Casimir inequalities for a spin-½ Heisenberg strip with four sites and two triangles per cell

Each cell n ∈ ℤ has spins aₙ, bₙ, cₙ and dₙ of length ½ (ħ = 1), and

H = Σₙ [aₙ·bₙ + aₙ·cₙ + bₙ·cₙ + bₙ·dₙ + cₙ·dₙ + cₙ·aₙ₊₁].

Bound the ground-state energy per cell, e, in exact rationals by adding angular momenta.

Bounds and percentage ranges are rounded outwards (lower ends down, upper ends up). The gap and percentages come from the printed bounds.

Averaged over n, let x = ⟨aₙ·bₙ⟩, y = ⟨aₙ·cₙ⟩, z = ⟨bₙ·cₙ⟩, u = ⟨bₙ·dₙ⟩, v = ⟨cₙ·dₙ⟩ and w = ⟨cₙ·aₙ₊₁⟩, so that e = x + y + z + u + v + w. A block here is two groups of spins, with one coupling inside each and one between them. The pairs in a group of total length A add up to [A(A + 1) − Σs(s + 1)]/2, and groups of lengths A ≥ B have a scalar product in [−B(A + 1), AB]. A block's lowest level is a linear inequality on the means, and a linear program combines these.

Single bonds give x ≥ −3/4, y ≥ −3/4, z ≥ −3/4, u ≥ −3/4, v ≥ −3/4 and w ≥ −3/4, so e ≥ −3/4 − 3/4 − 3/4 − 3/4 − 3/4 − 3/4 = −9/2 = −4.5.

Blocks of three spins:
- a₁·(b₁ + c₁) ≥ −½×(1 + 1), so x + y ≥ −1 (the last optimum had −3/2).
- a₂·(c₁ + b₂) ≥ −½×(1 + 1), so x + w ≥ −1 (was −3/2).
- c₁·(a₁ + a₂) ≥ −½×(1 + 1), so y + w ≥ −1 (was −3/2).
- (b₁ + c₁ + d₁)² ≥ 3/4 (spin ½ or more) puts its three pairs' sum at or above (3/4 − 3×3/4)/2, so z + u + v ≥ −3/4 (was −9/4).
Then e = (1/2)(x + y) + (1/2)(x + w) + (1/2)(y + w) + (z + u + v) ≥ −1/2 − 1/2 − 1/2 − 3/4 = −9/4 = −2.25. An optimal point is x = −1/2, y = −1/2, z = 1/4, u = −1/2, v = −1/2, w = −1/2.

Blocks of four spins:
- a₂·(c₁ + b₂ + c₂) ≥ −½×(3/2 + 1), so x + y + w ≥ −5/4 (was −3/2).
Then e = (x + y + w) + (z + u + v) ≥ −5/4 − 3/4 = −2. An optimal point is x = −1/4, y = −1/4, z = −1/4, u = −3/4, v = 1/4, w = −3/4. Such blocks of five or six gain nothing in x, y, z, u, v and w alone.

All two-group blocks of up to six among seven consecutive spins (ordered a₁, b₁, c₁, d₁, a₂, …), with 24 unknowns, stay at −2.

From above, take products of blocks in which two groups at full length are coupled to their least total spin. The projection theorem gives the moments, and a bond between blocks has their product. Periods of 1 and 2 cells were searched.
- Single spins, repeated every cell: point a₁, d₁ up and b₁, c₁ down. Then x = −1/4, y = −1/4, z = 1/4, u = −1/4, v = −1/4 and w = −1/4, so e ≤ −1.
- Pairs, repeated every cell: couple a₁ with b₁ to a singlet, so that ⟨a₁·b₁⟩ = −3/4; likewise c₁ with d₁. Then x = −3/4, y = 0, z = 0, u = 0, v = −3/4 and w = 0, so e ≤ −3/2 = −1.5.
- Up to five spins, repeated every cell: couple a₁ + d₁ (spin 1) with b₁ + c₁ (spin 1) to a singlet, so that, for example, ⟨a₁·b₁⟩ = −1/2. Then x = −1/2, y = −1/2, z = 1/4, u = −1/2, v = −1/2 and w = 0, so e ≤ −7/4 = −1.75.

Numerically, weighted clusters of 13 spins certify e ≥ −1.86551 (1 s for the best cluster tried), and a matrix-product state of bond dimension 32 certifies e ≤ −1.8560 (0.9 s). The gap between the rational bounds −2 and −7/4 is 0.250, about 13% of |e| ≈ 1.8560. By the numerical bounds, the rational lower bound's own error is 53 to 58% of that gap.

The matrix-product state has x = −0.458, y = −0.427, z = 0.227, u = −0.507, v = −0.449 and w = −0.242 (uncertified). Its excess over −2 is the sum of each inequality's slack times its multiplier:

inequality | slack | multiplier | product
x + y + w ≥ −5/4 | 0.123 | 1 | 0.123
z + u + v ≥ −3/4 | 0.021 | 1 | 0.021

These products, from the rounded means, add up to 0.144.

With coupling J on the w bonds, e = x + y + z + u + v + Jw. The inequalities above give:

J | optimal x, y, z, u, v, w | e ≥
0 to 1 | −3/4, −1/4, 1/4, −1/4, −3/4, −1/4 | −7/4 − (1/4)J
1 to 4 | −1/4, −1/4, −1/4, −3/4, 1/4, −3/4 | −5/4 − (3/4)J